Which solvable potential comes closest to the Cornell potential for charmonium?

In the continuum in three dimensions, H = −0.625∇² + V(r), in GeV and GeV⁻¹, for two quarks of mass 1.6, with V(r) = −0.4/r + 0.2r. With n radial nodes, bound the levels (n = 0, ℓ = 3), (n = 1, ℓ = 2), (n = 2, ℓ = 1) and (n = 0, ℓ = 6) by pointwise comparison with solvable potentials. Errors, in brackets, are relative to the kinetic energy.

Bounds are rounded outwards (lower ones down, upper ones up); bounds on U − W may have an extra margin. Errors and the gap come from the printed numbers.

Let U be V plus the centrifugal term. If U − W ≥ c everywhere, min–max puts each level above c plus W's level, and U − W ≤ c puts it below. Each c is proved in interval arithmetic, for rounded parameters. Only some of the forms tried are listed. On each side the last is the best, leaving aside any that barely improves on a simpler one. Errors are measured from the middle of the node count's interval.

For n = 0, ℓ = 3, U = −0.4/r + 0.2r + 7.5/r², and a validated node count gives 1.38830 < E < 1.38831, with a kinetic energy near 0.523.
- The Coulomb form, W = 0.625[s(s − 1)/r² − b/r], has the level 0.625[−b²/(2n + 2s)²]. With s = 4 and b = 7.15: W = 7.5/r² − 4.46875/r and U − W ≥ 1.8041, tightest at r ≈ 4.5. Adding 0.625[−(7.15/8)²] ≈ −0.4992 gives E ≥ 1.304 (16%).
- The Pöschl–Teller form, W = 0.625[α²s(s − 1)/sinh²(αr) − α²b(b + 1) sech²(αr)], has the level 0.625[−α²(b − s − 2n)²] if b > s + 2n. With α = 0.11, s = 3.65 and b = 17.1: W = 0.07314828125/sinh²(0.11r) − 2.340669375 sech²(0.11r) and U − W ≥ 2.75344, tightest at r ≈ 3.4 and 6.3. Adding 0.625[−(0.11·13.45)²] ≈ −1.36808 gives E ≥ 1.3853 (0.57%).
- From below, the search found no gain from moving s away from 4 in the Coulomb form.
- The oscillator form, W = 0.625[s(s − 1)/r² + b²r²], has the level 0.625[b(4n + 2s + 1)]. With s = 4 and b = 0.188: W = 7.5/r² + 0.02209r² and U − W ≤ 0.368, tightest at r ≈ 4.9. Adding 0.625[0.188·9] ≈ 1.0575 gives E ≤ 1.426 (7.2%).
- The trigonometric Rosen–Morse form, W = 0.625[s(s − 1)α²/sin²(αr) − bα cot(αr)], has the level 0.625[−b²/(2n + 2s)² + α²(n + s)²] inside a wall at π/α. With α = 0.21, s = 4.99 and b = 7.36: W = 0.54877213125/sin²(0.21r) − 0.966 cot(0.21r) and U − W ≤ 1.04658, tightest at r ≈ 3.4 and 6.0. Adding 0.625[1.0479² − (7.36/9.98)²] ≈ 0.34639 gives E ≤ 1.3930 (0.90%).
- From above, the search found no gain from moving s away from 4 in the oscillator form.
The gap is 1.5%. This is how far the two best curves lie from U:
r | 2.5 | 3.5 | 4.7 | 6.1 | 7.5
probability inside r | 2% | 15% | 50% | 86% | 98%
Pöschl–Teller, below | 0.01554 | 0.00004 | 0.00215 | 0.00030 | 0.00587
trigonometric Rosen–Morse, above | 0.02330 | 0.00033 | 0.00228 | 0.00011 | 0.01942

For n = 1, ℓ = 2, U = −0.4/r + 0.2r + 3.75/r², and a validated node count gives 1.5541 < E < 1.5542, with a kinetic energy near 0.580.
- Coulomb, with s = 3 and b = 7.12: W = 3.75/r² − 4.45/r and U − W ≥ 1.7999, tightest at r ≈ 4.5. Adding 0.625[−(7.12/8)²] ≈ −0.4951 gives E ≥ 1.304 (43%).
- Pöschl–Teller, with α = 0.12, s = 2.7 and b = 15.4: W = 0.04131/sinh²(0.12r) − 2.27304 sech²(0.12r) and U − W ≥ 2.5743, tightest at r ≈ 2.4. Adding 0.625[−(0.12·10.7)²] ≈ −1.0304 gives E ≥ 1.543 (1.9%).
- Oscillator, with s = 3 and b = 0.174: W = 3.75/r² + 0.0189225r² and U − W ≤ 0.4552, tightest at r ≈ 5.6. Adding 0.625[0.174·11] ≈ 1.1963 gives E ≤ 1.652 (17%).
- Trigonometric Rosen–Morse, with α = 0.22, s = 3.94 and b = 6.41: W = 0.3504039/sin²(0.22r) − 0.881375 cot(0.22r) and U − W ≤ 1.096, tightest at r ≈ 2.4 and 6.9. Adding 0.625[1.0868² − (6.41/9.88)²] ≈ 0.4751 gives E ≤ 1.572 (3.1%).

For n = 2, ℓ = 1, U = −0.4/r + 0.2r + 1.25/r², and a validated node count gives 1.7167 < E < 1.7168, with a kinetic energy near 0.639.
- Coulomb, with s = 2 and b = 7.11: W = 1.25/r² − 4.44375/r and U − W ≥ 1.7986, tightest at r ≈ 4.5. Adding 0.625[−(7.11/8)²] ≈ −0.4937 gives E ≥ 1.304 (65%).
- Pöschl–Teller, with α = 0.12, s = 1.69 and b = 16.1: W = 0.0104949/sinh²(0.12r) − 2.47779 sech²(0.12r) and U − W ≥ 2.6651, tightest at r ≈ 1.6 and 7.7. Adding 0.625[−(0.12·10.41)²] ≈ −0.9753 gives E ≥ 1.689 (4.3%).
- Oscillator, with s = 2 and b = 0.164: W = 1.25/r² + 0.01681r² and U − W ≤ 0.5294, tightest at r ≈ 6.3. Adding 0.625[0.164·13] ≈ 1.3325 gives E ≤ 1.862 (23%).
- Trigonometric Rosen–Morse, with α = 0.23, s = 2.93 and b = 5.46: W = 0.18696513125/sin²(0.23r) − 0.784875 cot(0.23r) and U − W ≤ 1.1556, tightest at r ≈ 1.8 and 7.6. Adding 0.625[1.1339² − (5.46/9.86)²] ≈ 0.6119 gives E ≤ 1.768 (8.0%).

For n = 0, ℓ = 6, U = −0.4/r + 0.2r + 26.25/r², and a validated node count gives 2.03221 < E < 2.03222, with a kinetic energy near 0.718.
- Coulomb, with s = 7 and b = 14.9: W = 26.25/r² − 9.3125/r and U − W ≥ 2.6702, tightest at r ≈ 6.7. Adding 0.625[−(14.9/14)²] ≈ −0.7079 gives E ≥ 1.962 (9.8%).
- Pöschl–Teller, with α = 0.078, s = 6.54 and b = 28.5: W = 0.137770659/sinh²(0.078r) − 3.196951875 sech²(0.078r) and U − W ≥ 3.86457, tightest at r ≈ 5.3. Adding 0.625[−(0.078·21.96)²] ≈ −1.83372 gives E ≥ 2.0308 (0.20%).
- Oscillator, with s = 7 and b = 0.155: W = 26.25/r² + 0.015015625r² and U − W ≤ 0.6072, tightest at r ≈ 6.9. Adding 0.625[0.155·15] ≈ 1.4531 gives E ≤ 2.061 (4.0%).
- Trigonometric Rosen–Morse, with α = 0.14, s = 8.94 and b = 16.4: W = 0.8695491/sin²(0.14r) − 1.435 cot(0.14r) and U − W ≤ 1.58184, tightest at r ≈ 8.5. Adding 0.625[1.2516² − (16.4/17.88)²] ≈ 0.45325 gives E ≤ 2.0351 (0.40%).

By these comparisons, the step from (n = 0, ℓ = 3) up to (n = 1, ℓ = 2) is between 0.150 and 0.187, which proves their order.